Sums of squares for the XZ chain with off-diagonal exchange in a field

Each site n ∈ ℤ has a spin ½, with Pauli matrices Xₙ, Yₙ, Zₙ, and

H = Σₙ [−XₙXₙ₊₁ + 0.5 (XₙZₙ₊₁ + ZₙXₙ₊₁) − 0.5 ZₙZₙ₊₁ − Zₙ].

Bound the ground-state energy per site, e, by writing H as a constant plus squares.

Bounds are rounded outwards (lower ones down, upper ones up), but values after ≈ are rounded to the nearest. Gaps come from the printed numbers.

Term by term, e ≥ −3.5. Anticommuting terms do better, with a term shared among its translates where that helps: (−X₁X₂ + 0.5X₁Z₂ − Z₁)² = 2.25 and (0.25Z₁X₂ + 0.25Z₂X₃ − 0.5Z₂Z₃)² = 0.375, so e ≥ −1.5 − √0.375 ≥ −2.113.

A square A†A has a nonnegative mean, and a Pauli string's lies in [−1, 1]. Write ≃ for equality once summed over translates.
A = 8 − 6Z₁ − X₂ − 5X₁X₂ + 4X₁Z₂ + Z₁X₂ has A†A = 143 + 10X₁ − 98Z₁ − 28X₂ − 80X₁X₂ + 64X₁Z₂ + 8Y₁Y₂ + 28Z₁X₂ ≃ 143 − 18X₁ − 98Z₁ − 80X₁X₂ + 64X₁Z₂ + 8Y₁Y₂ + 28Z₁X₂.
B = 2Y₁ + 8Y₂ − 4iZ₂ − 4iX₃ + iX₂X₃ − 5iX₂Z₃ + 4iZ₂X₃ has B†B = 142 + 56X₂ − 32Z₂ − 32X₃ + 32Y₁Y₂ − 64X₂X₃ − 40Y₂Y₃ + 48Z₂X₃ − 80Z₂Z₃ ≃ 142 + 24X₁ − 32Z₁ − 64X₁X₂ − 8Y₁Y₂ + 48Z₁X₂ − 80Z₁Z₂.
The summand of H is then ≃ (1/128) A†A + (3/512) B†B − 499/256 − (3/64) Z₁ − (1/64) Y₁Y₂ − (1/32) Z₁Z₂, so e ≥ −499/256 − 3/64 − 1/64 − 1/32 = −523/256 ≈ −2.0430.

A better choice:
C = 8 + 9X₁ + 7iY₁ + 6iY₂ − 6Z₂ + iX₁Y₂ − 3X₂X₃ + 3X₂Z₃ − 5Z₂X₃ + 5Z₂Z₃ has C†C = 335 + 156X₁ − 126Z₁ − 72X₂ − 96Z₂ + 60X₃ − 60Z₃ − 12X₁X₂ − 108X₁Z₂ + 84Y₁Y₂ − 108X₂X₃ + 108X₂Z₃ − 44Z₂X₃ + 44Z₂Z₃ − 64X₁X₂X₃ + 64X₁X₂Z₃ − 84X₁Z₂X₃ + 84X₁Z₂Z₃ ≃ 335 + 144X₁ − 282Z₁ − 120X₁X₂ + 84Y₁Y₂ − 44Z₁X₂ + 44Z₁Z₂ − 64X₁X₂X₃ + 64X₁X₂Z₃ − 84X₁Z₂X₃ + 84X₁Z₂Z₃.
D = 11 − iY₂ − 10Z₂ − X₃ + 4Z₃ + 2iX₁Y₂ − 4X₂X₃ + 6X₂Z₃ + Z₂X₃ − 3Z₂Z₃ has D†D = 305 − 4X₁ + 76X₂ − 246Z₂ − 42X₃ + 148Z₃ − 40X₁X₂ − 90X₂X₃ + 138X₂Z₃ − 12Y₂Y₃ + 34Z₂X₃ − 134Z₂Z₃ + 4X₁X₂X₃ − 12X₁X₂Z₃ + 16X₁Z₂X₃ − 24X₁Z₂Z₃ ≃ 305 + 30X₁ − 98Z₁ − 130X₁X₂ + 138X₁Z₂ − 12Y₁Y₂ + 34Z₁X₂ − 134Z₁Z₂ + 4X₁X₂X₃ − 12X₁X₂Z₃ + 16X₁Z₂X₃ − 24X₁Z₂Z₃.
E = 11 − iY₁ − 8iY₂ − 9Z₂ − 6X₃ + iX₁Y₂ − 5X₂X₃ + 8Z₂X₃ − 3Z₂Z₃ has E†E = 402 − 16X₁ + 204X₂ − 294Z₂ − 276X₃ + 54Z₃ − 18X₁X₂ + 16Y₁Y₂ − 238X₂X₃ + 48X₂Z₃ − 30Y₂Y₃ + 204Z₂X₃ − 66Z₂Z₃ + 16X₁X₂X₃ − 6X₁X₂Z₃ + 10X₁Z₂X₃ ≃ 402 − 88X₁ − 240Z₁ − 256X₁X₂ + 48X₁Z₂ − 14Y₁Y₂ + 204Z₁X₂ − 66Z₁Z₂ + 16X₁X₂X₃ − 6X₁X₂Z₃ + 10X₁Z₂X₃.
The summand of H is then ≃ 0.00073 C†C + 0.00281 D†D + 0.00214 E†E − 1.96188 − 0.0011 X₁ − 0.00516 Z₁ + 0.00074 X₁X₂ + 0.0095 X₁Z₂ + 0.00236 Y₁Y₂ + 0.00002 Z₁X₂ − 0.01434 Z₁Z₂ + 0.00124 X₁X₂X₃ − 0.00016 X₁X₂Z₃ − 0.00504 X₁Z₂X₃ + 0.00612 X₁Z₂Z₃, so e ≥ −2.00766, after subtracting the sizes of the leftover strings.

Matrix-product states of bond dimension χ give e ≤ −1.977090 (χ = 2) and −1.977095 (χ = 4 to 32). From its unrounded means, the best has ⟨C†C⟩ = 2.5, ⟨D†D⟩ = 0.40 and ⟨E†E⟩ = 1.02. With their weights these contribute 0.0018 + 0.0011 + 0.0022 = 0.0051 to its excess of about 0.0306 over −2.00766, and the leftover strings the rest. The best product state found has −1.965142, which puts the correlation energy at about 0.011953. Gaps to −1.977095 below are fractions of that.

A semidefinite program finds the best squares built from all strings, of limited length, in a window of sites, with leftover terms of H bounded by their size:

most factors | most sites spanned | window | strings | e ≥ | gap | time
1 | 1 | 4 | 13 | −2.000 | 192% | 0.02 s
1 | 1 | 12 | 37 | −1.998 | 175% | 0.04 s
2 | 2 | 4 | 40 | −1.97746 | 3.1% | 0.04 s
2 | 2 | 10 | 112 | −1.977112 | 0.14% | 0.4 s
2 | 3 | 6 | 100 | −1.977103 | 0.067% | 0.3 s
3 | 3 | 4 | 112 | −1.97746 | 3.1% | 0.2 s
3 | 3 | 6 | 208 | −1.977103 | 0.067% | 3 s
2 | 3 | 10 | 184 | −1.977097 | 0.017% | 3 s

So −1.977097 ≤ e ≤ −1.977095. The lower bound comes from the row (2, 3, 10), by a separate certificate that is not printed.

uncertified mean | best row's optimum | trial state
XₙXₙ₊₁ | 0.447 | 0.447
XₙZₙ₊₁ | −0.447 | −0.447
ZₙXₙ₊₁ | −0.447 | −0.447
ZₙZₙ₊₁ | 0.628 | 0.628
Zₙ | 0.770 | 0.770
Xₙ | −0.628 | −0.628
YₙYₙ₊₁ | −0.081 | −0.081
XₙXₙ₊₁Xₙ₊₂ | −0.308 | −0.308
XₙXₙ₊₁Zₙ₊₂ | 0.325 | 0.325